Building Bazley's bound for ¹Σ⁺, ³Σ⁺ and ³Π in He₂H³⁺ (line with spacings R and 2R, R = 1.25 bohr)

Two electrons move in the continuum around fixed nuclei: He(1), He(2) and H lie on a line in that order, with spacings R and 2R, where R = 1.25. In atomic units Ĥ = h₁ + h₂ + 1/r₁₂, with h = −∇²/2 − 2/r_He(1) − 2/r_He(2) − 1/r_H. Energies omit the nuclear repulsion, 4/1.25 + 2/2.5 + 2/3.75 ≈ 4.533. The point group is C∞v, of whose rotations about the z axis only multiples of 45° are used to sort the states. In each of the sectors ¹Σ⁺ (totally symmetric), ³Σ⁺ and ³Π (transforming like x), the levels are E₀ ≤ E₁ ≤ …, with each multiplet counted once. Which configurations carry the lower bound on E₀?

Bounds are rounded outwards (lower ones down, upper ones up). Gaps and percentages come from the printed numbers.

The states of h below −0.6 are counted by the eigenvalues above 1 of its Birman–Schwinger kernel. Expanding that in 1950 Sturmians, with a bound on the rest, shows that eigenvalue number 31 is at most 0.968, so there are only 30: 10×σ + 6×π + 3×δ + φ. Gaussian orbitals |i⟩ approximate those, and 4×σ + 2×π more, marked °, allow for correlation. Bounds on their residuals prove h ≥ Σ eᵢ|i⟩⟨i| − 0.6(1 − P), where P projects on all 38. These are the main ones used below, with their radius about the centre of charge, their mean inverse distance from each kind of centre (which shows where they sit) and their e:

orbital | √⟨r²⟩ | ⟨1/r_He(1)⟩ | ⟨1/r_He(2)⟩ | ⟨1/r_H⟩ | e
1σ | 1.03 | 1.44 | 1.59 | 0.33 | −4.307
2σ | 1.30 | 1.52 | 1.38 | 0.35 | −3.113
1π | 1.75 | 0.69 | 0.73 | 0.32 | −1.940
3σ | 2.33 | 0.38 | 0.60 | 0.93 | −1.889
4σ | 2.6 | 0.58 | 0.50 | 0.45 | −1.531
2π | 2.6 | 0.46 | 0.47 | 0.39 | −1.264
5σ | 2.9 | 0.56 | 0.53 | 0.26 | −1.247
6σ | 3.1 | 0.46 | 0.52 | 0.60 | −1.086
3π | 3.6 | 0.37 | 0.40 | 0.26 | −1.020
8σ | 4.7 | 0.30 | 0.27 | 0.27 | −0.805
6π | 6.1 | 0.23 | 0.25 | 0.18 | −0.621
11σ° | 3.0 | 0.70 | 0.87 | 1.26 | −0.433
12σ° | 3.1 | 1.23 | 0.62 | 0.61 | −0.246
13σ° | 2.4 | 1.06 | 1.04 | 0.68 | −0.124
8π° | 3.0 | 0.62 | 1.04 | 0.31 | −0.074

Without repulsion a configuration has its bare energy, the sum of its e. A state with an electron outside P is only known to lie above −4.307 − 0.6 = −4.907, a ceiling on every bound from these orbitals. Bazley's projection restores part of the repulsion: by Cauchy–Schwarz, 1/r₁₂ is at least the operator that is (Q r₁₂ Q)⁻¹ on a set Q of configurations and 0 elsewhere, so that replacement lowers every level. A bound is set either by an eigenvalue of the matrix inside Q or by something left outside. Q starts from the lowest configuration. Each later step adds the lowest one outside if that holds the bound down, and otherwise the one that gains most at that step. The first few give a certificate: with their bare energies D on a diagonal and a rounded matrix M ≥ Q r₁₂ Q, completing squares in D + M⁻¹ − x leaves as many negative ones as there are eigenvalues below x. That is done with the exact M⁻¹ and shown rounded, without terms under 0.0005, and rounding M and x can leave it a little below the table's row for the same configurations. The conclusions use each table's last row, and not these short certificates.

¹Σ⁺ has 14·15/2 (σ⊗σ) + 8·9/2 (π⊗π) + 3·4/2 (δ⊗δ) + 1·2/2 (φ⊗φ) = 148 configurations. From above, 256 correlated Gaussians give −7.5404, which leaves 1.0736 to recover from bare (1σ)².

added to Q | its bare energy | bound set by | E₀ ≥ | recovered
(1σ)² | −4.307 − 4.307 = −8.614 | Q's matrix | −7.722 | 83.1%
(2σ)² | −3.113 − 3.113 = −6.226 | Q's matrix | −7.689 | 86.2%
1σ 4σ | −4.307 − 1.531 = −5.838 | Q's matrix | −7.678 | 87.2%
1σ 3σ | −4.307 − 1.889 = −6.196 | Q's matrix | −7.668 | 88.1%
1σ 12σ° | −4.307 − 0.246 = −4.553 | Q's matrix | −7.661 | 88.8%
1σ 8σ | −4.307 − 0.805 = −5.112 | Q's matrix | −7.656 | 89.2%
1σ 11σ° | −4.307 − 0.433 = −4.740 | Q's matrix | −7.651 | 89.7%
all 148 |  | Q's matrix | −7.591 | 95.3%

For the first three, with x = −7.679:

rows of M | rows of M⁻¹, to four decimals | diagonal of D + M⁻¹ − x
1.121  −0.290  −0.199 | 0.9551  0.1922  0.0752 | 0.0201
−0.290  1.437  0.011 | 0.1922  0.7346  0.0121 | 2.1876
−0.199  0.011  2.498 | 0.0752  0.0121  0.4063 | 2.2473

The quadratic form is about 2.247(v₃ + 0.033v₁ + 0.005v₂)² + 2.188(v₂ + 0.088v₁)² + 0.0008v₁². Outside Q nothing is below 1σ 2σ at −7.420, so E₀ ≥ −7.679, against the table's −7.678.

³Σ⁺ has 14·13/2 (σ⊗σ) + 8·7/2 (π⊗π) + 3·2/2 (δ⊗δ) = 122 configurations. From above, 256 correlated Gaussians give −6.7221, which leaves 0.6979 to recover from bare 1σ 2σ.

added to Q | its bare energy | bound set by | E₀ ≥ | recovered
1σ 2σ | −4.307 − 3.113 = −7.420 | Q's matrix | −6.792 | 90.0%
2σ 3σ | −3.113 − 1.889 = −5.002 | Q's matrix | −6.785 | 91.0%
2σ 13σ° | −3.113 − 0.124 = −3.237 | Q's matrix | −6.782 | 91.4%
2σ 6σ | −3.113 − 1.086 = −4.199 | Q's matrix | −6.777 | 92.1%
2σ 5σ | −3.113 − 1.247 = −4.360 | Q's matrix | −6.773 | 92.7%
2σ 4σ | −3.113 − 1.531 = −4.644 | Q's matrix | −6.770 | 93.1%
2σ 12σ° | −3.113 − 0.246 = −3.359 | Q's matrix | −6.767 | 93.6%
all 122 |  | Q's matrix | −6.735 | 98.2%

For the first three, with x = −6.783:

rows of M | rows of M⁻¹, to four decimals | diagonal of D + M⁻¹ − x
1.592  −0.239  −0.152 | 0.6402  0.0532  0.0428 | 0.0032
−0.239  2.879  −0.005 | 0.0532  0.3518  0.0043 | 2.1328
−0.152  −0.005  2.282 | 0.0428  0.0043  0.4411 | 3.9871

The quadratic form is about 3.987(v₃ + 0.011v₁ + 0.001v₂)² + 2.133(v₂ + 0.025v₁)² + 0.0014v₁². Outside Q nothing is below 1σ 3σ at −6.196, so E₀ ≥ −6.783, against the table's −6.782.

³Π has 14·8 (σ⊗π) + 8·3 (π⊗δ) + 3·1 (δ⊗φ) = 139 configurations. From above, 256 correlated Gaussians give −5.6496, which leaves 0.5974 to recover from bare 1σ 1π.

added to Q | its bare energy | bound set by | E₀ ≥ | recovered
1σ 1π | −4.307 − 1.940 = −6.247 | Q's matrix | −5.708 | 90.2%
1σ 3π | −4.307 − 1.020 = −5.327 | Q's matrix | −5.699 | 91.7%
1π 4σ | −1.940 − 1.531 = −3.471 | Q's matrix | −5.694 | 92.6%
2σ 2π | −3.113 − 1.264 = −4.377 | Q's matrix | −5.691 | 93.1%
1σ 8π° | −4.307 − 0.074 = −4.381 | Q's matrix | −5.688 | 93.6%
1σ 6π | −4.307 − 0.621 = −4.928 | Q's matrix | −5.684 | 94.2%
1π 3σ | −1.940 − 1.889 = −3.829 | Q's matrix | −5.682 | 94.6%
all 139 |  | Q's matrix | −5.662 | 97.9%

For the first three, with x = −5.695:

rows of M | rows of M⁻¹, to four decimals | diagonal of D + M⁻¹ − x
1.853  −0.428  −0.229 | 0.5606  0.0691  0.0402 | 0.0086
−0.428  3.430  0.071 | 0.0691  0.3002  −0.0018 | 0.6682
−0.229  0.071  3.073 | 0.0402  −0.0018  0.3285 | 2.5525

The quadratic form is about 2.552(v₃ + 0.016v₁ − 0.001v₂)² + 0.668(v₂ + 0.103v₁)² + 0.0008v₁². Outside Q nothing is below 1σ 2π at −5.571, so E₀ ≥ −5.695, against the table's −5.694.

Taking out of the full Q every configuration with an orbital of one symmetry lowers the bounds by:

orbitals | ¹Σ⁺ | ³Σ⁺ | ³Π
σ | 1.023 (to bare (1σ)²) | 0.685 (to bare 1σ 2σ) | 0.585 (to bare 1σ 1π)
π | 0.024 | 0.005 | 0.585 (to bare 1σ 1π)
δ | under 0.001 | under 0.001 | 0.003
φ | under 0.001 | unused | under 0.001

The full bounds took 43 s. In the vector that attains each (uncertified), the slack comes from the projected repulsion and from replacing h by e. Those two parts reach from the unrounded bound up to that vector's own true energy, and so need not add up to the gap to the Gaussians' upper bound. That gap is also given relative to the ionization energy (the ion's ground energy, from a separate trial function, less this level's upper bound: −4.306 + 7.540 = 3.234 for ¹Σ⁺, −4.306 + 6.722 = 2.416 for ³Σ⁺, −4.306 + 5.649 = 1.343 for ³Π).

sector | leading weights | true − projected repulsion | ⟨h₁ + h₂⟩ − bare | gap
¹Σ⁺ | (1σ)² 0.977, (2σ)² 0.011, 1σ 3σ 0.0037 | 1.0134 − 0.9597 = 0.0537 | 0.0047 | 0.0506 (1.6%)
³Σ⁺ | 1σ 2σ 0.992, 1σ 3σ 0.0019, 2σ 3σ 0.0012 | 0.6767 − 0.6671 = 0.0096 | 0.0038 | 0.0129 (0.53%)
³Π | 1σ 1π 0.970, 1σ 3π 0.019, 1σ 2π 0.0044 | 0.5628 − 0.5526 = 0.0102 | 0.0041 | 0.0124 (0.92%)